Ground-state conditions on ⟨ZZ⟩ for the transverse-field Ising antiferromagnet on the triangular kagome lattice with the short diagonals of its dodecagons, J = (1, 1, 1, 1), h = 5

Spins 1/2 with Pauli matrices X, Y, Z sit on the infinite triangular kagome lattice with the short diagonals of its dodecagons. Its 2D cell has nine sites (A1 to A3, B1 to B6), and B1(0,−1) is B1 shifted by (0,−1) cells. Each cell's 30 bonds form four symmetry classes:
class 1, J₁ = 1: A1–B1(0,−1), A1–B3(1,−1), A1–B4, A1–B6, A2–B1, A2–B2, A2–B4, A2–B5, A3–B2, A3–B3, A3–B5(−1,0), A3–B6 (making a connected net)
class 2, J₂ = 1: B1–B3(1,0), B1–B5, B2–B4, B2–B6, B3–B5(−1,0), B4–B6 (making triangles)
class 3, J₃ = 1: A1–A2, A1–A2(0,−1), A1–A3, A1–A3(1,−1), A2–A3, A2–A3(1,0) (short diagonals, making a connected net)
class 4, J₄ = 1: B1–B2, B1–B6(0,1), B2–B3, B3–B4(−1,1), B4–B5, B5–B6(1,0) (short diagonals, making hexagons)
H = Σ J ZᵢZⱼ − h Σ Xᵢ counts each bond once, with h = 5. Bound z₂, the mean of ⟨ZZ⟩ over the class-2 bonds, from both sides, for every periodic state that has the least energy per site, e.

Bounds and ranges are rounded outwards (lower ends down, upper ends up). Widths and percentages come from the printed numbers.

Let z₁, z₂, z₃, z₄ be the means of ⟨ZZ⟩ over each class and x(A), x(B) those of ⟨X⟩ over each letter's sites. Then e = (4/3)z₁ + (2/3)z₂ + (2/3)z₃ + (2/3)z₄ − (5/3)x(A) − (10/3)x(B). A ground state is stationary, ⟨[H, O]⟩ = 0 for any local O. It is also stable, ⟨P†[H, P]⟩ ≥ 0, as no local operator P can lower its energy (Bratteli–Kishimoto–Robinson). Both conditions are linear in the state, so they survive averaging over symmetries.

Call B1 site 0 and its neighbours A2, A1(0,1), B5, B3(1,0), B2, B6(0,1) sites 1 to 6. Then
  [H, Z₀]/2i = 5Y₀
  [H, Y₀]/2i = −5Z₀ − X₀Z₁ − X₀Z₂ − X₀Z₃ − X₀Z₄ − X₀Z₅ − X₀Z₆
For P = aZ₀ + ibY₀, stability reads a²(5x(B)) + 2ab(5) + b²(5x(B) − 2z₁ − 2z₂ − 2z₄) ≥ 0 for all real a and b. So x(B) > 0 and, since |⟨ZZ⟩| ≤ 1, the determinant gives 5x(B)² + 6x(B) ≥ 5. That alone proves x(B) ≥ 0.566.
Stationarity of Y₀Z₁, with equivalent strings merged, is
  −x(B) + 5⟨Y₀Y₁⟩ − 5z₁ − ⟨X₀Z₁Z₂⟩ − ⟨X₀Z₁Z₃⟩ − ⟨X₀Z₁Z₄⟩ − ⟨X₀Z₁Z₅⟩ − ⟨X₀Z₁Z₆⟩ = 0.

Any state bounds e from above. These repeat a unit along the given cell vectors, perhaps with commuting or disjoint gates on top, so that interval arithmetic can evaluate them on the infinite lattice.
optimized unit | repeated by | e ≤
nine unentangled spins | (1,0) (0,1) | −5 + 10⁻⁶
nine spins with 30 commuting gates exp(−iθSᶻSᶻ), one a bond, in local axes | (1,0) (0,1) | −5.1346
one 16-site and one 11-site cluster | (1,0) (1,−3) | −5.0995
one 16-site and one 11-site cluster joined by five 4-site and one 2-site gate | (1,0) (1,−3) | −5.1290

The matrix ⟨P†Q⟩ over any list of operators is positive semidefinite in every state. A ground state averaged over symmetries keeps its energy, so entries can be equated under translations and 12 point operations, and many vanish or coincide by spin symmetries and time reversal. Optimizing over the remaining entries, or moments, is a semidefinite program, whose dual certificate is verified in interval arithmetic. Lists are centred on A1 and B1, with 1 included, and reach is the sum of an operator's sites' distances from the centre, in bonds. This positivity uses X, Y, Z to reach 2 (81+60); H's own bond strings to reach 2 (18+12); other Pauli strings on bonds to reach 2 (144+96). Stability uses X, Y, Z to reach 1 (27+21); bond strings to reach 1 (72+54). The equations come from those short products O of two listed operators whose commutator needs no new moment. Each row minimizes and maximizes z₂, and also e where no trial energy is assumed.
row | constraints | moments | equations | z₂ | width, of the possible 2 | e | seconds for z₂
1 | positivity, and e at most the unentangled state's | 1238 | 0 | −0.240 to 0.121 | 18% | ≥ −5.1443 | 5
2 | positivity, and e at most the best trial state's | 1238 | 0 | −0.132 to −0.037 | 4.8% | ≥ −5.1443 | 5
3 | positivity and stationarity, with no trial state | 1238 | 29 | −0.334 to 0.769 | 55% | −5.1442 to 5.3178 | 3
4 | row 3, and stability for P on one site | 1238 | 29 | −0.109 to −0.051 | 2.9% | −5.1442 to −5.0044 | 4
5 | row 3, and stability for sums of one-site operators | 1238 | 29 | −0.090 to −0.079 | 0.55% | −5.1442 to −5.1251 | 5
6 | row 5, with bond strings in those sums | 1465 | 83 | −0.087 to −0.082 | 0.25% | −5.1442 to −5.1386 | 9
7 | row 6 without stationarity | 1465 | 0 | −0.093 to −0.077 | 0.80% | −5.1443 to −5.1375 | 8
8 | row 6, and e at most the best trial state's | 1465 | 83 | −0.087 to −0.082 | 0.25% | ≥ −5.1442 | 8
9 | row 8 with longer lists | 2924 | 107 | −0.086 to −0.083 | 0.15% | ≥ −5.1438 | 29

Row 9 takes X, Y, Z to reach 3 (183+126); H's own bond strings to reach 4 (66+49) for positivity. The trial energy alone (row 2) leaves a window of 0.095, stability and stationarity alone (row 6) leave 0.005, and together (row 8) they leave 0.005. With no wavefunction at all, the conditions prove e ≤ −5.1386, which beats every trial state here.

The rows' certificates aren't printed. Row 9 gives the best lower bound on e, and row 6 the best upper one. So −5.1438 ≤ e ≤ −5.1386, which is 0.1386 to 0.1438 below the unentangled state's −5.
The result is −0.086 ≤ z₂ ≤ −0.083, from row 9. The unentangled state has 0.000, which is ruled out, and the best trial state has −0.075, which is ruled out. Row 8 also bounds other symmetry-averaged means:
mean | proved range
z₁ | −0.076 to −0.070
z₃ | −0.088 to −0.079
z₄ | −0.101 to −0.090
ZZ on A1–B2 (2 steps apart) | 0.034 to 0.051
ZZ on A1–B5 (2 steps apart) | 0.009 to 0.035
ZZ on A1–B1(−1,0) (3 steps apart) | −0.022 to 0.010

At other fields, row 6 needs no trial state to give:
h | z₂ | e | width of e's range, relative to its lower end
2 | −0.258 to −0.128 | −2.3580 to −2.2434 | 4.9%
3 | −0.158 to −0.118 | −3.2334 to −3.1982 | 1.1%
4 | −0.110 to −0.098 | −4.1773 to −4.1644 | 0.31%
6 | −0.073 to −0.070 | −6.1221 to −6.1191 | 0.049%
7 | −0.063 to −0.061 | −7.1060 to −7.1043 | 0.024%
9 | −0.050 to −0.049 | −9.0841 to −9.0834 | 0.0077%